Spin-3/2 Ising model on the compressed body-centred tetragonal lattice, with J₁, J₂, h and D

The infinite compressed body-centred tetragonal lattice consists of the integer points (x, y, z) with all three coordinates even or all odd, with metric R² = 2x² + 2y² + z². Each site has a doubled spin S = ±1 or ±3, and H = Σ J SᵢSⱼ + Σ D Sᵢ² − Σ h Sᵢ, counting each pair once, with couplings labelled by symmetry class.

class | R² | example | pairs per site
1 | 4 | (0,0,0) to (0,0,2) | 1
2 | 5 | (0,0,0) to (1,1,1) | 4

Bound the ground-state energy per site, E₀, for (J₁, J₂, h, D) = (3, 3, 1, 2), (6, 3, 4, 5), (4, 1, 1, 1) and (−3, −1, 1, 1).

With spatial averages M = ⟨S⟩, Q = ⟨S²⟩ and C = ⟨SᵢSⱼ⟩, the energy per site is E = J₁C₁ + 4J₂C₂ − hM + DQ. An inequality that holds in every state of a small cluster can be averaged over all the cluster's symmetry images. That makes it a linear constraint on these moments in any configuration, periodic or not. Below, a, b, c, … are the values on a cluster's sites, in order, and brackets give the classes of their pairs. Each step adds a constraint that the last optimum violates, and minimizes E again. The steps were picked from a wider search, with the final certificate known.

For (3, 3, 1, 2), E = −M + 2Q + 3C₁ + 12C₂. Term by term, E ≥ −136 at the moments (M, Q, C₁, C₂) = (3, 1, −9, −9).
On the site a (0,0,0), ⟨(a−2)²⟩ = 4 − 4M + Q ≥ 1, as the sum is odd, so L₁ = 3 − 4M + Q ≥ 0. It was −8 at the last optimum; now linear programming gives E ≥ −134 at (1, 1, −9, −9).
On (0,0,0), (1,1,1) [in class 2], (a+b−1)² ≥ 1 gives L₂ = −2M + Q + C₂ ≥ 0. It was −10; now E ≥ −126 at (−3, 3, −9, −9).
On the sites of L₂, (a+b+1)² ≥ 1 gives L₃ = 2M + Q + C₂ ≥ 0. It was −12; now E ≥ −117 at (0, 9, −9, −9).
On the triangle a (0,0,0), b (1,1,1), c (0,0,2) [ac in class 1; ab, bc in 2], (a+2b+c−1)² ≥ 1 gives L₄ = −4M + 3Q + C₁ + 4C₂ ≥ 0. It was −18; now E ≥ −159/2 at (−3/2, 9, −9, −6).
On the sites of L₄, (a+2b+c+1)² ≥ 1 gives L₅ = 4M + 3Q + C₁ + 4C₂ ≥ 0. It was −12; now E ≥ −63 at (0, 9, −9, −9/2).
The certificate is E + 63 = (13/8)L₄ + (11/8)L₅ + 7(9 − Q), in which no term is negative. From above, a search of periodic cells suggests S = −3 where x ≡ 0 mod 2; otherwise S = +3 (2-site cell). Per cell SᵢSⱼ sums to 18 over 2 and −72 over 8 pairs, and the moments are (0, 9, 9, −9), so E₀ = −63.
Relative to the ordering energy (a uniformly random configuration’s energy minus this one’s), 10 + 63 = 73, the gap went 100%, 97%, 86%, 74%, 23%, 0, and dropping one constraint reopens it to 27% (L₄) or 23% (L₅). The simpler choice of S = +3 everywhere has moments (3, 9, 9, 9), so the certificate's nonzero terms are L₄ = 60 and L₅ = 84, and it lies (13/8)·60 + (11/8)·84 = 213 above the lower bound.

For (6, 3, 4, 5), E = −4M + 5Q + 6C₁ + 12C₂. With L₁ to L₅, E ≥ −63 at (0, 9, −9, −9/2).
On the sites of L₄, (a+b+c)² ≥ 1 gives L₆ = −1 + 3Q + 2C₁ + 4C₂ ≥ 0. It was −10; now E ≥ −43 at (5/2, 9, −9, −2).
On the sites of L₄, (a+b+c−2)² ≥ 1 gives L₇ = 3 − 12M + 3Q + 2C₁ + 4C₂ ≥ 0. It was −26; now E ≥ −103/3 at (1/3, 9, −9, −2).
On the sites of L₄, ab + ac + bc ≥ −9 in all 4³ states, so L₈ = 9 + C₁ + 2C₂ ≥ 0. It was −4; now E ≥ −71/3 at (1/3, 19/3, −9, 0).
The certificate is E + 71/3 = (4/3)L₆ + (1/3)L₇ + (8/3)L₈. Take S = −3 where z ≡ 0 mod 3; S = +3 for 1; otherwise S = +1 (3-site cell). Per cell SᵢSⱼ sums to −9 over 3 and −36 over 12 pairs, and the moments are (1/3, 19/3, −3, −3), so E₀ = −71/3.
Relative to the ordering energy, 25 + 71/3 = 146/3, the gap went 81%, 40%, 22%, 0, and dropping one constraint reopens it to 23% (L₆), 16% (L₇) or 22% (L₈). The simpler choice of S = −3 where x ≡ 0 mod 2; otherwise S = +3 (2-site cell) has moments (0, 9, 9, −9), so the certificate's nonzero terms are L₆ = 8 and L₇ = 12, and it lies (4/3)·8 + (1/3)·12 = 44/3 above the lower bound.

For (4, 1, 1, 1), E = −M + Q + 4C₁ + 4C₂. With L₁ to L₈, E ≥ −30 at (1/3, 19/3, −9, 0).
On (0,0,0), (0,0,2) [in class 1], (a+b−1)² ≥ 1 gives L₉ = −2M + Q + C₁ ≥ 0. It was −10/3; now E ≥ −85/3 at (−4/3, 19/3, −9, 0).
On the sites of L₉, (a+b+1)² ≥ 1 gives L₁₀ = 2M + Q + C₁ ≥ 0. It was −16/3; now E ≥ −27 at (0, 9, −9, 0).
The certificate is E + 27 = 2L₈ + (3/4)L₉ + (1/4)L₁₀ + (9 + C₁). Take S = −3 where x − z ≡ 0 mod 4; otherwise S = +3 (2-site cell). Per cell SᵢSⱼ sums to −18 over 2 and 0 over 8 pairs, which matches the optimum, so E₀ = −27.
Relative to the ordering energy, 5 + 27 = 32, the gap went 9.4%, 4.2%, 0, and dropping one constraint reopens it to 25% (L₈), 6.3% (L₉) or 4.2% (L₁₀). For general couplings the multipliers are 2J₂ on L₈, (h + 2D)/4 on L₉, (2D − h)/4 on L₁₀ and J₁ − 2J₂ − D on (9 + C₁). Varying h alone, the proof holds for −2 ≤ h ≤ 2.

For (−3, −1, 1, 1), E = −M + Q − 3C₁ − 4C₂. With L₁ to L₁₀, E ≥ −63 at (1, 1, 9, 9).
On the sites of L₉, (a−b+1)² ≥ 1 gives L₁₁ = Q − C₁ ≥ 0. It was −8; now E ≥ −57 at (3, 9, 9, 9).
The certificate is E + 57 = L₁₁ + (3 − M) + 2(9 − C₁) + 4(9 − C₂). Take S = +3 everywhere. Per cell SᵢSⱼ sums to 9 over 1 and 36 over 4 pairs, which matches the optimum, so E₀ = −57.
Relative to the ordering energy, 5 + 57 = 62, the gap went 9.7%, 0, and dropping one constraint reopens it to 9.7% (L₁₁). For general couplings the multipliers are D on L₁₁, h on (3 − M), −J₁ − D on (9 − C₁) and −4J₂ on (9 − C₂). Varying h alone, the proof holds for h ≥ 0.

The searches whose results were kept took 0.3 s.